Conditions for an energy difference from 2-RDM bounds: 6 electrons in 6 orbitals of thymine

Thymine (C₅H₆N₂O₂, SMILES Cc1c[nH]c(=O)[nH]c1=O, with its heavy atoms numbered from the left). Bond lengths in Å: C1–C2 1.49; C2–C3 1.34; C1–H12 1.09. We keep 6 electrons in 6 localized RHF/6-31G orbitals, and freeze the other 60. Filled in the mean field: 1 = σ(C1–C2), 2 = σ(C1–H12), 3 = π(C2–C3). Empty: 4 = π*(C2–C3), 5 = σ*(C1–H12), 6 = σ*(C1–C2).

H = Σ h_pq E_pq + ½ Σ (pq|rs)(E_pq E_rs − δ_qr E_ps), where E_pq = a_p†a_q + b_p†b_q, and a and b annihilate up and down electrons. Our bounds are for this finite model, defined by these rounded integrals, with h_pq = h_qp, (pq|rs) = (qp|rs) = (rs|pq) and all others zero. Repulsion integrals under 4 were replaced by their mean field. All energies are in millihartree.
h11 = −2997, h22 = −2612, h33 = −2102, h44 = −1699, h55 = −1739, h66 = −2042, h12 = −154, h15 = −44, h16 = −1, h25 = −210, h26 = −96, h34 = −270, h56 = −44
(11|11) = 695, (11|22) = 402, (11|33) = 383, (11|44) = 371, (11|55) = 409, (11|66) = 640, (22|22) = 681, (22|33) = 232, (22|44) = 226, (22|55) = 635, (22|66) = 422, (33|33) = 440, (33|44) = 443, (33|55) = 229, (33|66) = 376, (44|44) = 484, (44|55) = 223, (44|66) = 367, (55|55) = 639, (55|66) = 432, (66|66) = 639
(12|12) = 17, (13|13) = 21, (14|14) = 19, (15|15) = 18, (16|16) = 153, (25|25) = 158, (26|26) = 21, (34|34) = 125, (36|36) = 14, (46|46) = 17, (56|56) = 23
(11|12) = 15, (11|16) = −17, (11|25) = 93, (11|26) = 32, (11|34) = 106, (11|56) = 7, (22|12) = 23, (22|15) = 26, (22|16) = 91, (22|25) = −6, (22|26) = 9, (22|34) = 27, (22|56) = 13, (33|12) = 5, (33|16) = −81, (33|25) = 22, (33|26) = 17, (33|34) = 22, (33|56) = 6, (44|12) = 4, (44|16) = −81, (44|25) = 21, (44|26) = 16, (44|34) = −19, (44|56) = 6, (55|12) = 15, (55|15) = 18, (55|16) = 98, (55|25) = −13, (55|26) = 4, (55|34) = 29, (55|56) = 5, (66|12) = 10, (66|16) = −4, (66|25) = 104, (66|26) = 23, (66|34) = 104
(12|15) = 15, (12|16) = 10, (12|25) = 7, (12|26) = 16, (12|34) = −4, (12|56) = 15, (13|14) = 19, (13|36) = −15, (13|46) = −17, (14|36) = −15, (14|46) = −17, (15|16) = 4, (15|25) = −4, (15|26) = 14, (15|56) = 18, (16|25) = 40, (16|26) = −5, (16|34) = −38, (16|56) = −5, (25|26) = 6, (25|34) = 14, (25|56) = −7, (26|34) = 5, (26|56) = 19, (36|46) = 15

Let Δ be the energy of the lowest doublet with 5 electrons less that of the lowest singlet with 6, which is an ionization energy within these orbitals. The difference of two lower bounds only estimates Δ. A rigorous window takes each lower bound against the other state's upper bound, so its width is the sum of the two gaps. Which conditions narrow it? The variational 2-RDM (two-electron reduced density matrix) lower bound, or bootstrap, is a semidefinite program. Its unknowns are the one- and two-body moments (expectation values), and it minimizes ⟨H⟩ under conditions that the true state meets. The moments that it finds, the minimizer, need not be those of any state. They can be taken real, and averaged over spin rotations and the changes of orbitals' signs that leave H unchanged. For an open shell, averaging over rotations makes the program smaller but the bound weaker. We start with the sum rules ⟨N⟩ = 6, ⟨E_pq N⟩ = 6⟨E_pq⟩ and ⟨S²⟩ = 0 for the singlet, or ⟨N⟩ = 5, ⟨E_pq N⟩ = 5⟨E_pq⟩ and ⟨S²⟩ = ¾ for the doublet, and with ⟨O†O⟩ ≥ 0 for every O that removes two electrons (the P condition), adds two (Q) or moves one (G). At each step we try further conditions, going on to larger ones, up to a limit, if none gains much. We shortlist them by their results, and from that list keep for both states the cheapest that narrows the window at least two thirds as much as the best. Where a cost differs between the states we give the larger.

For orbital 1, say, α1 = a1†a1, β1 = b1†b1, α1′ = 1 − α1, n1 = E11, m1 = 2 − n1, q1 = n1 − 1, S1 is its spin, and z1, s1 and d1 project on zero, single and double occupation. Numbers are computed in floating point unless they are called proved. Proved bounds are rounded outwards. Unproved energies and gains can be off by 1 in their last digit, as we round them so that they add up. Working uses the printed numbers, an expectation value given without working uses the unrounded moments, and a 0 may be a small number rounded.

The upper bounds come from trial states. Their main configurations are given as the number of electrons in each orbital, with their weights rounded down.
With 6 electrons, the lowest singlet eigenvector is at −9665.799, with 222000 95.9%, 220200 2.2%, 202020 0.78%, 022002 0.59%, 121101 0.17%, 112011 0.10%.
With 5 electrons, the lowest doublet eigenvector is at −9204.185, with 221000 97.1%, 121001 0.85%, 201020 0.77%, 021002 0.50%, 220100 0.16%, 211010 0.12%.
They put Δ at 461.614.

Step 1. P, Q and G leave gaps of 2.758 and 3.607. So the difference of the two lower bounds has an error of −0.849, and the window on Δ has width 6.365.

We look at the singlet. We show a few of the moments, rounded, in units of 10⁻⁴. We mostly pick ones that differ a lot from the trial state's, or that a test below depends on.
moment | meaning | trial state | minimizer
z3 | π(C2–C3) empty | 233 | 248
m2m3 | holes in σ(C1–H12) times holes in π(C2–C3) | 12 | 94
m3n5 | holes in π(C2–C3) times electrons in σ*(C1–H12) | 11 | 96
n4n5 | electrons in π*(C2–C3) times electrons in σ*(C1–H12) | 11 | 93
E61² | a pair from σ(C1–C2) to σ*(C1–C2) | −1562 | −1672
E31E64 | electrons from σ(C1–C2) to π(C2–C3) and from π*(C2–C3) to σ*(C1–C2) | 182 | 248
E41E63 | electrons from σ(C1–C2) to π*(C2–C3) and from π(C2–C3) to σ*(C1–C2) | 194 | 407
Against the trial state, the minimizer changes the terms of H that move no electrons by +3.02. Among the others, it saves most on moving a pair from σ(C1–C2) to σ*(C1–C2) (−1.69), then two electrons from σ(C1–C2) and π(C2–C3) to π*(C2–C3) and σ*(C1–C2) (−1.09), then two electrons from σ(C1–C2) and σ(C1–H12) to σ*(C1–H12) and σ*(C1–C2) (−0.83).
With K = n4 + n5 + n6 electrons excited, ⟨K(K − 1)⟩/⟨K⟩ would be 1 for double excitations alone. It is 1.04 in the trial state and 1.52 in the minimizer, whose excitations come in larger bunches.

To find the numbered tests, we scan thousands of simple inequalities at the minimizer, and pick a few that it breaks, favouring short ones with a large estimated gain. For contrast, we sometimes add one that it meets.

(1) Let T = S1 + S2 + S6, the spin of σ(C1–C2), σ(C1–H12) and σ*(C1–C2), and X = s1 − s2 − s6. If just 1 is singly occupied, X = 1 and a spin is left over, so T² ≥ ¾. Otherwise X ≤ 0. So T² ≥ ¾X.
⟨T² − ¾X⟩ = ⟨(3/2) s2 + (3/2) s6 + 2 S1·S2 + 2 S1·S6 + 2 S2·S6⟩ = (3/2)(10) + (3/2)(11) + 2(−6) + 2(−8) + 2(5) = 13.5, so it holds. The trial state gives 37.

Erdahl's T2 condition is ⟨O†O + OO†⟩ ≥ 0 for any sum O of products of a creator followed by two annihilators. The three-body terms cancel.
(2) This tests the amplitude for moving two electrons from σ(C1–C2) and π*(C2–C3) to π(C2–C3) and σ*(C1–C2) with the T2 operators u = b3†a3a4, v = b3†a1a6 and w = b1†a3a6, writing (u,v) for ⟨u†v + vu†⟩.
(u,u) = ⟨α3β3′α4 + α3′β3α4′⟩ = ⟨½ m3 − z3 + ⅔ S3·S4⟩ = ½(509) − 248 + ⅔(−9) = 0.5
(v,v) = ⟨α1β3′α6 + α1′β3α6′⟩ = ⟨½ m1 − ¼ m1m3 − ¼ m1n6 + ¼ m3n6 + ⅓ S1·S3 + ⅓ S1·S6 + ⅓ S3·S6⟩ = ½(171) − ¼(88) − ¼(329) + ¼(85) + ⅓(−9) + ⅓(−8) + ⅓(7) ≈ −0.8, which is already impossible
(w,w) = ⟨β1′α3α6 + β1α3′α6′⟩ = ⟨½ m3 − ¼ m1m3 + ¼ m1n6 − ¼ m3n6 + ⅓ S1·S3 + ⅓ S1·S6 + ⅓ S3·S6⟩ = ½(509) − ¼(88) + ¼(329) − ¼(85) + ⅓(−9) + ⅓(−8) + ⅓(7) ≈ 290
(u,v) = ⟨a1†a6†a4a3⟩ = ⟨⅙ E13E64 − ⅙ E63E14⟩ = ⅙(11) − ⅙(10) ≈ 0.2
(u,w) = ⟨−a6†b3†b1a4⟩ = ⟨−⅓ E31E64 − ⅙ E61E34⟩ = −⅓(248) − ⅙(−149) ≈ −58
(v,w) = ⟨−a3†b3†b1a1⟩ = ⟨−½ E31²⟩ = −½(43) = −21.5
For O = 5u + 2v + w, (O,O) = 25(0.5) + 4(−0.8) + 290 + 20(0.2) + 10(−58) + 4(−21.5) ≈ −363, which is impossible. The trial state gives 41.

We look at the doublet.
moment | meaning | trial state | minimizer
m1n6 | holes in σ(C1–C2) times electrons in σ*(C1–C2) | 314 | 373
m2n6 | holes in σ(C1–H12) times electrons in σ*(C1–C2) | 34 | 114
q3n4 | excess electrons in π(C2–C3) times electrons in π*(C2–C3) | −25 | −56
S2·S3 | spin correlation of σ(C1–H12) and π(C2–C3) | −1 | 20
E61² | a pair from σ(C1–C2) to σ*(C1–C2) | −1418 | −1492
Against the trial state, the minimizer changes the terms of H that move no electrons by +5.14. Among the others, it saves most on moving a pair from σ(C1–C2) to σ*(C1–C2) (−1.14), then an electron from σ(C1–C2) to σ*(C1–C2) (−1.14), then two electrons from σ(C1–C2) and π(C2–C3) to π*(C2–C3) and σ*(C1–C2) (−1.04).

(3) An odd number of electrons in σ(C1–C2), σ(C1–H12), σ*(C1–H12) and σ*(C1–C2) leaves a net spin. With Y = m1 + m2 − n5 − n6 − 1 and T = S1 + S2 + S5 + S6, Y + 2Tz is odd, so its square is at least 1, and averaging over rotations gives 3Y² + 4T² ≥ 3.
⟨Y²⟩ = ⟨1 − m1 − m2 + 3 n5 + 3 n6 + 2 z1 + 2 z2 + 2 d5 + 2 d6 + 2 m1m2 − 2 m1n5 − 2 m1n6 − 2 m2n5 − 2 m2n6 + 2 n5n6⟩ = 9888
⟨T²⟩ = ⟨¾ s1 + ¾ s2 + ¾ s5 + ¾ s6 + 2 S1·S2 + 2 S1·S5 + 2 S1·S6 + 2 S2·S5 + 2 S2·S6 + 2 S5·S6⟩ = 25
⟨3Y² + 4T² − 3⟩ = 3(9888) + 4(25) − 30000 = −236, which is impossible. The trial state gives 70. Mixing in 236/306 ≈ 77% of the trial state would repair it, so alone it can close at most that much of the gap.

(4) X = q3 + n4, the electrons in π(C2–C3) and π*(C2–C3) less 1, takes integer values, so X² ≥ X.
⟨X⟩ = ⟨q3 + n4⟩ = 6 + 66 = 72
⟨X²⟩ = ⟨1 + n4 − s3 + 2 d4 + 2 q3n4⟩ = 10000 + 66 − 9950 + 2(14) + 2(−56) = 32
⟨½X(X − 1)⟩ = ½(32) − ½(72) = −20, which is impossible. The trial state gives 5.4. So alone it can close at most 20/25.4 ≈ 79% of the gap.

T1 is like T2, but for products of three annihilators. T2′ extends T2 by letting each of its two squares add its own single annihilators, on any of the same orbitals, to O. Braces limit O to some orbitals. Three sets in braces give the orbitals for each of O's three factors. Doublet or quartet limits O to that spin. We can ask that a few orbitals have a positive reduced density matrix, with only the electron numbers and spins that the other orbitals can complete. Its higher moments are new unknowns, shared with any other condition on those orbitals.
A condition's cost is its number of Lagrange multipliers: one for an equation or inequality, and r(r + 1)/2 for each spin block with r rows, which makes 2034 for P, Q and G. Its gain is the rise in the bound when we add it and solve again.
To search for good orbitals for a type of condition, we estimate the gains of many choices for one state, solve with up to three of the most promising, and list the best for that state. Other candidates may just take the orbitals of a numbered test. In all we solve with 27 conditions, and list 12. From a long list like this one we also drop some at random, but never the best of all for that state.
condition | cost | singlet's gain | doublet's gain | error | width
(2) alone | 1 | 0.335 | 0.000 | −1.184 | 6.030
(3) alone | 1 | 0.000 | 0.154 | −0.695 | 6.211
(4) alone | 1 | 0.000 | 0.159 | −0.690 | 6.206
density matrix of {1,3} | 15 | 0.000 | 0.008 | −0.841 | 6.357
(4) for every choice of orbitals | 15 | 0.000 | 0.159 | −0.690 | 6.206
quartet T2 on {1,2,6} | 45 | 0.050 | 0.135 | −0.764 | 6.180
density matrix of {1,2,6} | 105 | 0.206 | 0.432 | −0.623 | 5.727
density matrix of {1,3,4} | 105 | 0.331 | 0.632 | −0.548 | 5.402
T2′ on {1,2,5,6}†{1}{2} | 146 | 0.000 | 0.091 | −0.758 | 6.274
T1 on {1,3,4,6} | 220 | 1.205 | 0.915 | −1.139 | 4.245
T2′ on {1,6}†{1,6}{3,4} | 336 | 0.655 | 0.382 | −1.122 | 5.328
T2 on {1,2,6}†{1,6}{3,4} | 378 | 0.670 | 0.618 | −0.901 | 5.077
We keep T1 on {1,3,4,6}, and the gaps become 1.553 and 2.692. The window is narrower, but the two errors cancel less well than before.

Step 2. The doublet has the larger gap.
moment | meaning | trial state | minimizer
d6 | σ*(C1–C2) doubly occupied | 54 | 66
m2n6 | holes in σ(C1–H12) times electrons in σ*(C1–C2) | 34 | 108
S1·S3 | spin correlation of σ(C1–C2) and π(C2–C3) | −21 | −45
S3·S5 | spin correlation of π(C2–C3) and σ*(C1–H12) | 0 | 18
E61E43 | electrons from σ(C1–C2) to σ*(C1–C2) and from π(C2–C3) to π*(C2–C3) | 359 | 476

The negative eigenvalues of the whole T1 matrix, over spin orbitals, add up to −477 in those units, with most weight on products of the orbitals 126 (14%), 235 (12%), 256 (11%) and 136 (10%). Those of T2 add up to −2180, led by 6†16 (4%), 3†16 (4%), 5†16 (3%) and 6†36 (3%).

(5) An odd number of electrons in σ(C1–C2), σ(C1–H12) and σ*(C1–C2) leaves a net spin. With Y = m1 + m2 − n6 − 1 and T = S1 + S2 + S6, Y + 2Tz is odd, so 3Y² + 4T² ≥ 3.
⟨Y²⟩ = ⟨1 − m1 − m2 + 3 n6 + 2 z1 + 2 z2 + 2 d6 + 2 m1m2 − 2 m1n6 − 2 m2n6⟩ = 10000 − 240 − 231 + 3(242) + 2(66) + 2(89) + 2(66) + 2(75) − 2(356) − 2(108) = 9919
⟨T²⟩ = ⟨¾ s1 + ¾ s2 + ¾ s6 + 2 S1·S2 + 2 S1·S6 + 2 S2·S6⟩ = ¾(107) + ¾(52) + ¾(110) + 2(−11) + 2(−69) + 2(−7) = 27.75
⟨3Y² + 4T² − 3⟩ = 3(9919) + 4(27.75) − 30000 = −132, which is impossible. The trial state gives 72.

(6) This tests the amplitude for moving an electron from σ(C1–C2) to σ*(C1–C2) with the T2 operators u = b6†a1a6, v = b1†a1a2 and w = b3†a3a6.
(u,u) = ⟨α1α6β6′ + α1′α6′β6⟩ = ⟨½ n6 − d6 + ⅔ S1·S6⟩ = ½(242) − 66 + ⅔(−69) = 9
(v,v) = ⟨α1β1′α2 + α1′β1α2′⟩ = ⟨½ m1 − z1 + ⅔ S1·S2⟩ = ½(240) − 66 + ⅔(−11) ≈ 47
(w,w) = ⟨α3β3′α6 + α3′β3α6′⟩ = ⟨½ s3 + ⅔ S3·S6⟩ = ½(9953) + ⅔(27) = 4994.5
(u,v) = ⟨−a2†b6†b1a6⟩ = ⟨−⅙ E21n6 − ⅓ E61E26⟩ = −⅙(54) − ⅓(−94) ≈ 22.3
(u,w) = ⟨−a3†b6†b3a1⟩ = ⟨−⅙ E61 − ⅙ E61q3 − ⅓ E31E63⟩ = −⅙(−1170) − ⅙(−14) − ⅓(1135) = −181
(v,w) = 0
For O = 20u − 8v + w, (O,O) = 400(9) + 64(47) + 4994.5 − 320(22.3) + 40(−181) − 16(0) = −2773.5, which is impossible. The trial state gives 4572. So alone it can close at most 2773.5/7345.5 ≈ 38% of the gap.

We solve with 12 conditions, and list 8.
condition | cost | singlet's gain | doublet's gain | error | width
(6) alone | 1 | 0.000 | 0.079 | −1.060 | 4.166
(6) with any coefficients | 6 | 0.000 | 0.116 | −1.023 | 4.129
density matrix of {1,2,5} | 105 | 0.443 | 0.357 | −1.225 | 3.445
density matrix of {1,2,6} | 105 | 0.136 | 0.344 | −0.931 | 3.765
quartet T2 on {1,2,5}†{1,5,6}{2,5,6} | 171 | 0.507 | 0.395 | −1.251 | 3.343
doublet T2 on {1,2,6}†{1,2}{5,6} | 300 | 0.256 | 0.137 | −1.258 | 3.852
density matrices of {1,2,5}, {1,2,6} and {1,3,6} | 315 | 0.654 | 1.031 | −0.762 | 2.560
T2 on {1,2,5}†{1,2}{5,6} | 378 | 0.465 | 0.280 | −1.324 | 3.500
We keep the density matrices of {1,2,5}, {1,2,6} and {1,3,6}, and the gaps become 0.899 and 1.661.

Step 3. The doublet has the larger gap.
moment | meaning | trial state | minimizer
m2n4 | holes in σ(C1–H12) times electrons in π*(C2–C3) | 3 | 39
m2n6 | holes in σ(C1–H12) times electrons in σ*(C1–C2) | 34 | 68
S3·S5 | spin correlation of π(C2–C3) and σ*(C1–H12) | 0 | 17
E21E65 | electrons from σ(C1–C2) to σ(C1–H12) and from σ*(C1–H12) to σ*(C1–C2) | −55 | −94
E51E62 | electrons from σ(C1–C2) to σ*(C1–H12) and from σ(C1–H12) to σ*(C1–C2) | 6 | −198

(7) This tests the amplitude for moving two electrons from σ(C1–C2) and σ*(C1–H12) to σ(C1–H12) and σ*(C1–C2) with the T2 operators u = b5†a2a5, v = b5†a1a5 and w = b6†a1a5.
(u,u) = ⟨α2α5β5′ + α2′α5′β5⟩ = ⟨½ n5 − d5 + ⅔ S2·S5⟩ = ½(195) − 82 + ⅔(−18) = 3.5
(v,v) = ⟨α1α5β5′ + α1′α5′β5⟩ = ⟨½ n5 − d5 + ⅔ S1·S5⟩ = ½(195) − 82 + ⅔(0) = 15.5
(w,w) = ⟨α1α5β6′ + α1′α5′β6⟩ = ⟨½ n5 − ¼ m1n5 + ¼ m1n6 − ¼ n5n6 + ⅓ S1·S5 + ⅓ S1·S6 + ⅓ S5·S6⟩ = ½(195) − ¼(38) + ¼(335) − ¼(30) + ⅓(0) + ⅓(−66) + ⅓(−11) ≈ 139
(u,v) = ⟨a2†a1α5 − a2†a1β5⟩ = ⟨−⅙ E21n5 − ⅓ E51E25⟩ = −⅙(23) − ⅓(−19) = 2.5
(u,w) = ⟨−a2†b6†b5a1⟩ = ⟨−⅓ E21E65 − ⅙ E61E25⟩ = −⅓(−94) − ⅙(21) ≈ 27.8
(v,w) = ⟨b6†b5α1′ − b6†b5α5⟩ = ⟨−½ n5E65 + ⅓ E65m1 − ⅙ E61E15⟩ = −½(6) + ⅓(2) − ⅙(12) ≈ −4.3
For O = 5u − v − w, (O,O) = 25(3.5) + 15.5 + 139 − 10(2.5) − 10(27.8) + 2(−4.3) ≈ −70, which is impossible. The trial state gives 39. So alone it can close at most 70/109 ≈ 64% of the gap.

(8) An odd number of electrons in σ(C1–C2), σ(C1–H12) and σ*(C1–C2) leaves a net spin. With Y = m1 + m2 − n6 − 1 and T = S1 + S2 + 2 S5 + S6, Y + 2Tz is odd, so 3Y² + 4T² ≥ 3.
⟨Y²⟩ = ⟨1 − m1 − m2 + 3 n6 + 2 z1 + 2 z2 + 2 d6 + 2 m1m2 − 2 m1n6 − 2 m2n6⟩ = 10000 − 237 − 229 + 3(236) + 2(62) + 2(87) + 2(58) + 2(51) − 2(335) − 2(68) = 9952
⟨T²⟩ = ⟨¾ s1 + ¾ s2 + 3 s5 + ¾ s6 + 2 S1·S2 + 4 S1·S5 + 2 S1·S6 + 4 S2·S5 + 2 S2·S6 + 4 S5·S6⟩ = ¾(112) + ¾(56) + 3(31) + ¾(120) + 2(−10) + 4(0) + 2(−66) + 4(−18) + 2(−12) + 4(−11) = 17
⟨3Y² + 4T² − 3⟩ = 3(9952) + 4(17) − 30000 = −76, which is impossible. The trial state gives 72. So alone it can close at most 76/148 ≈ 51% of the gap.

We solve with 21 conditions, and list 10.
condition | cost | singlet's gain | doublet's gain | error | width
(8) alone | 1 | 0.000 | 0.031 | −0.731 | 2.529
(7) alone | 1 | 0.073 | 0.034 | −0.801 | 2.453
T2 on {5,6}†{5}{1,2} | 46 | 0.139 | 0.035 | −0.866 | 2.386
density matrix of {2,5,6} | 105 | 0.066 | 0.114 | −0.714 | 2.380
quartet T2 on {1,2,5}†{1,5,6}{2,5,6} | 171 | 0.219 | 0.134 | −0.847 | 2.207
density matrices of {2,3,5}, {2,4,5} and {2,5,6} | 315 | 0.066 | 0.125 | −0.703 | 2.369
T2 on {1,5,6}†{5,6}{1,2,6} | 681 | 0.235 | 0.175 | −0.822 | 2.150
T2′ on {1,2,5,6}†{5}{1,2,5,6} | 744 | 0.282 | 0.146 | −0.898 | 2.132
density matrix of {1,3,4,6} | 860 | 0.208 | 0.820 | −0.150 | 1.532
T1 on {1,2,3,4,6} | 875 | 0.167 | 0.227 | −0.702 | 2.166
We keep the density matrix of {1,3,4,6}, and the gaps become 0.691 and 0.841.

Step 4. The doublet has the larger gap.
moment | meaning | trial state | minimizer
d5 | σ*(C1–H12) doubly occupied | 80 | 83
S2·S3 | spin correlation of σ(C1–H12) and π(C2–C3) | −1 | −15
S3·S5 | spin correlation of π(C2–C3) and σ*(C1–H12) | 0 | 22
E21E65 | electrons from σ(C1–C2) to σ(C1–H12) and from σ*(C1–H12) to σ*(C1–C2) | −55 | −91
E51E62 | electrons from σ(C1–C2) to σ*(C1–H12) and from σ(C1–H12) to σ*(C1–C2) | 6 | −200

(9) This tests the amplitude for moving two electrons from σ(C1–C2) and σ*(C1–H12) to σ(C1–H12) and σ*(C1–C2) with the T2 operators u = b5†a2a5, v = b5†a1a6 and w = b6†a1a5.
(u,u) = ⟨α2α5β5′ + α2′α5′β5⟩ = ⟨½ n5 − d5 + ⅔ S2·S5⟩ = ½(193) − 83 + ⅔(−16) ≈ 2.8
(v,v) = ⟨α1β5′α6 + α1′β5α6′⟩ = ⟨½ n6 + ¼ m1n5 − ¼ m1n6 − ¼ n5n6 + ⅓ S1·S5 + ⅓ S1·S6 + ⅓ S5·S6⟩ = ½(230) + ¼(37) − ¼(326) − ¼(31) + ⅓(2) + ⅓(−66) + ⅓(−10) ≈ 10.3
(w,w) = ⟨α1α5β6′ + α1′α5′β6⟩ = ⟨½ n5 − ¼ m1n5 + ¼ m1n6 − ¼ n5n6 + ⅓ S1·S5 + ⅓ S1·S6 + ⅓ S5·S6⟩ = ½(193) − ¼(37) + ¼(326) − ¼(31) + ⅓(2) + ⅓(−66) + ⅓(−10) ≈ 136
(u,v) = ⟨a1†a6†a5a2⟩ = ⟨⅙ E12E65 − ⅙ E62E15⟩ = ⅙(−10) − ⅙(−5) ≈ −0.8
(u,w) = ⟨−a2†b6†b5a1⟩ = ⟨−⅓ E21E65 − ⅙ E61E25⟩ = −⅓(−91) − ⅙(22) ≈ 26.7
(v,w) = ⟨−a6†b6†b5a5⟩ = ⟨−½ E65²⟩ = −½(35) = −17.5
For O = 5u − v − w, (O,O) = 25(2.8) + 10.3 + 136 − 10(−0.8) − 10(26.7) + 2(−17.5) ≈ −78, which is impossible. The trial state gives 31. So alone it can close at most 78/109 ≈ 72% of the gap.

We solve with 14 conditions, and list 7.
condition | cost | singlet's gain | doublet's gain | error | width
(9) alone | 1 | 0.116 | 0.048 | −0.218 | 1.368
density matrix of {2,5,6} | 105 | 0.085 | 0.074 | −0.161 | 1.373
doublet T2 on {2,5,6}†{3}{2,5,6} | 171 | 0.001 | 0.020 | −0.131 | 1.511
T2′ on {2,5,6}†{5}{1,2} | 231 | 0.195 | 0.056 | −0.289 | 1.281
doublet T2 on {2,3,4}†{3,4}{2,3,4} | 300 | 0.004 | 0.000 | −0.154 | 1.528
T2 on {2,5,6}†{2,5}{1,5,6} | 681 | 0.327 | 0.139 | −0.338 | 1.066
density matrix of {1,2,5,6} | 860 | 0.530 | 0.467 | −0.213 | 0.535
We keep the density matrix of {1,2,5,6}, and the gaps become 0.161 and 0.374. The window is narrower, but the two errors cancel less well than before.

For comparison, P, Q and G would leave 0.307 and 1.191 with all of T1 at a cost of 2695, or 0.031 and 0.048 with all of T2′ at a cost of 30201.

For the member of the multiplet with Sz = S, which S₊ annihilates, instead of the average over rotations, P, Q and G alone would cost 5772 and leave an energy gap of 1.842 for the doublet.

For the conditions that we kept, the Lagrange multipliers write H as a constant plus terms with nonnegative expectation values (a sum-of-squares certificate, too long to print). Rounding them and the trial states, checking in exact arithmetic and rounding the result outwards proves −9665.961 ≤ E(singlet) ≤ −9665.799 and −9204.559 ≤ E(doublet) ≤ −9204.184.
So 461.240 ≤ Δ ≤ 461.777.